A rank-one comparison for the transverse-field Ising model on a graph of six sites and seven bonds

Each site has a spin ½ with Pauli matrices X, Y, Z, and a string is a product of these. Enclose the lowest eigenvalue E₀ of
  (a) H = Z₁Z₂ + Z₁Z₃ − Z₂Z₄ + 2Z₃Z₄ + 2Z₃Z₅ + 2Z₄Z₅ + Z₄Z₆ − 3X₁ − 3X₂ − 4X₃ − 3X₄ − 3X₅ − 4X₆
  (b) H = 2Z₁Z₂ + 2Z₁Z₃ + 2Z₂Z₄ + 2Z₃Z₄ + 2Z₃Z₅ + Z₄Z₅ + Z₄Z₆ − 2X₁ − 2X₂ − 2X₃ − 2X₄ − 3X₅ − 3X₆
  (c) H = Z₁Z₂ + 2Z₁Z₃ + Z₂Z₄ + 2Z₃Z₄ + Z₃Z₅ + 2Z₄Z₅ + Z₄Z₆ − 2X₁ − 3X₂ − 2X₃ − 3X₄ − 2X₅ − 3X₆

Bounds, including intermediate ones, are rounded outwards (lower ones down, upper ones up). Percentages come from the rounded numbers as printed.

(a) Write H = T + V, with T the field. Flipping all spins changes neither. In the Z basis and in binary order from all up, with the first spin kept up, V = 8, 6, 0, −2, 0, 2, 0, 2, −2, −4, −2, −4, −2, 0, 6, 8, 8, 6, 0, −2, −4, −2, −4, −2, −2, −4, −2, −4, −6, −4, 2, 4. Adding the two minima gives E₀ ≥ −20 − 6 = −26.

By Perron–Frobenius the ground state is even under that flip, and an even excitation of T's ground state φ reverses at least two X's. In the even sector, T's lowest level is −20 and its next is Δ = 2(3 + 3) = 12 higher, so there T ≥ −8 − 12|φ⟩⟨φ|. With D = V + 13.07, this gives H + 21.07 ≥ D − Δ|φ⟩⟨φ|. As D is positive, the right side is nonnegative just when ⟨φ|D⁻¹|φ⟩ ≤ 1/Δ, and φ weights all configurations equally. Counting equal values of V together, 32⟨φ|D⁻¹|φ⟩ is
  1/7.07 + 7/9.07 + 9/11.07 + 5/13.07 + 3/15.07 + 1/17.07 + 3/19.07 + 3/21.07 ≤ 2.6662 ≤ 32/12,
which proves E₀ ≥ −21.07.

For an upper bound, take these blocks side by side (unnormalized, with Z = 1 on ↑):
  4|↑↑⟩ + 5|↑↓⟩ + 5|↓↑⟩ + 4|↓↓⟩ on sites 1 and 2, with ⟨X₁⟩ = ⟨X₂⟩ = 40/41, ⟨Z₁⟩ = ⟨Z₂⟩ = 0, ⟨Z₁Z₂⟩ = −9/41
  2|↑↑↑⟩ + 3|↑↑↓⟩ + 3|↑↓↑⟩ + 3|↑↓↓⟩ + 3|↓↑↑⟩ + 3|↓↑↓⟩ + 3|↓↓↑⟩ + 2|↓↓↓⟩ on sites 3, 4 and 5, with ⟨X₃⟩ = ⟨X₄⟩ = ⟨X₅⟩ = 30/31, ⟨Z₃⟩ = ⟨Z₄⟩ = 0, ⟨Z₃Z₄⟩ = ⟨Z₃Z₅⟩ = ⟨Z₄Z₅⟩ = −5/31
  |↑⟩ + |↓⟩ on site 6, with ⟨X₆⟩ = 1, ⟨Z₆⟩ = 0
A term's mean is the product of its parts' means in the blocks. This gives ⟨H⟩ = −9/41 + 2·(−5/31) + 2·(−5/31) + 2·(−5/31) − 3·(40/41) − 3·(40/41) − 4·(30/31) − 3·(30/31) − 3·(30/31) − 4 ≤ −20.7183.

Hence −21.07 ≤ E₀ ≤ −20.7183, a gap of 49% of the trial energy's depth below the lowest level of the field alone (at −20). Numerically (uncertified) E₀ ≈ −20.9797, so the upper bound has 74% of the slack.

(b) Now V = 12, 10, 6, 4, 0, 2, −2, 0, 0, −2, 2, 0, −4, −2, 2, 4, 4, 2, −2, −4, 0, 2, −2, 0, −8, −10, −6, −8, −4, −2, 2, 4. Adding the two minima gives E₀ ≥ −14 − 10 = −24.

In the even sector, T's lowest level is −14 and its next is Δ = 2(2 + 2) = 8 higher, so there T ≥ −6 − 8|φ⟩⟨φ|. With D = V + 11.32, this gives H + 17.32 ≥ D − Δ|φ⟩⟨φ|. Then 32⟨φ|D⁻¹|φ⟩ is
  1/1.32 + 2/3.32 + 1/5.32 + 3/7.32 + 6/9.32 + 6/11.32 + 6/13.32 + 4/15.32 + 1/17.32 + 1/21.32 + 1/23.32 ≤ 3.9907 ≤ 32/8,
which proves E₀ ≥ −17.32.

For an upper bound, take these blocks side by side:
  2|↑↑⟩ + 7|↑↓⟩ + |↓↑⟩ + 2|↓↓⟩ on sites 1 and 2, with ⟨X₁⟩ = ⟨X₂⟩ = 16/29, ⟨Z₁⟩ = 24/29, ⟨Z₂⟩ = −24/29, ⟨Z₁Z₂⟩ = −21/29
  2|↑↑⟩ + |↑↓⟩ + 7|↓↑⟩ + 2|↓↓⟩ on sites 3 and 4, with ⟨X₃⟩ = ⟨X₄⟩ = 16/29, ⟨Z₃⟩ = −24/29, ⟨Z₄⟩ = 24/29, ⟨Z₃Z₄⟩ = −21/29
  4|↑⟩ + 3|↓⟩ on site 5, with ⟨X₅⟩ = 24/25, ⟨Z₅⟩ = 7/25
  3|↑⟩ + 4|↓⟩ on site 6, with ⟨X₆⟩ = 24/25, ⟨Z₆⟩ = −7/25
This gives ⟨H⟩ = 2·(−21/29) + 2·(24/29)·(−24/29) + 2·(−24/29)·(24/29) + 2·(−21/29) + 2·(−24/29)·(7/25) + (24/29)·(7/25) + (24/29)·(−7/25) − 2·(16/29) − 2·(16/29) − 2·(16/29) − 2·(16/29) − 3·(24/25) − 3·(24/25) ≤ −16.2733.

Hence −17.32 ≤ E₀ ≤ −16.2733, a gap of 46% of the trial energy's depth below the lowest level of the field alone (at −14). Numerically E₀ ≈ −16.8053, so the upper bound has 51% of the slack.

(c) Now V = 10, 8, 4, 2, −2, 0, 0, 2, 0, −2, −2, −4, −4, −2, 2, 4, 6, 4, 0, −2, −2, 0, 0, 2, −4, −6, −6, −8, −4, −2, 2, 4. Adding the two minima gives E₀ ≥ −15 − 8 = −23.

In the even sector, T's lowest level is −15 and its next is Δ = 2(2 + 2) = 8 higher, so there T ≥ −7 − 8|φ⟩⟨φ|. With D = V + 10.02, this gives H + 17.02 ≥ D − Δ|φ⟩⟨φ|. Then 32⟨φ|D⁻¹|φ⟩ is
  1/2.02 + 2/4.02 + 4/6.02 + 7/8.02 + 6/10.02 + 5/12.02 + 4/14.02 + 1/16.02 + 1/18.02 + 1/20.02 ≤ 3.9978 ≤ 32/8,
which proves E₀ ≥ −17.02.

For an upper bound, start from the state with X₁ = X₂ = X₃ = X₄ = X₅ = X₆ = 1. With c = cos θ and s = sin θ, U = exp(iθG/2) has U†PU = cP + i·sPG if P anticommutes with G. Apply U in turn for
  G = Y₁Z₃, c₁ = 15/17, s₁ = −8/17
  G = Z₃Y₄, c₂ = 12/13, s₂ = −5/13
  G = Y₄Z₅, c₃ = 24/25, s₃ = −7/25
  G = Z₁Y₂, c₄ = 24/25, s₄ = −7/25
Only products of the fixed strings have nonzero means in the starting state, so ⟨Z₁Z₂⟩ = s₄ = −7/25, ⟨Z₁Z₃⟩ = s₁ = −8/17, ⟨Z₂Z₄⟩ = s₁s₂c₃s₄ = −1344/27625, ⟨Z₃Z₄⟩ = s₂c₃ = −24/65, ⟨Z₃Z₅⟩ = ⟨Z₄Z₆⟩ = 0, ⟨Z₄Z₅⟩ = c₂s₃ = −84/325, ⟨X₁⟩ = c₁c₄ = 72/85, ⟨X₂⟩ = c₄ = 24/25, ⟨X₃⟩ = c₁c₂ = 180/221, ⟨X₄⟩ = c₂c₃ = 288/325, ⟨X₅⟩ = c₃ = 24/25, ⟨X₆⟩ = 1. This gives ⟨H⟩ = −7/25 + 2·(−8/17) − 1344/27625 + 2·(−24/65) + 2·(−84/325) − 2·(72/85) − 3·(24/25) − 2·(180/221) − 3·(288/325) − 2·(24/25) − 3 ≤ −16.3067.

Hence −17.02 ≤ E₀ ≤ −16.3067, a gap of 55% of the trial energy's depth below the lowest level of the field alone (at −15). Numerically E₀ ≈ −16.5404, so the lower bound has 67% of the slack.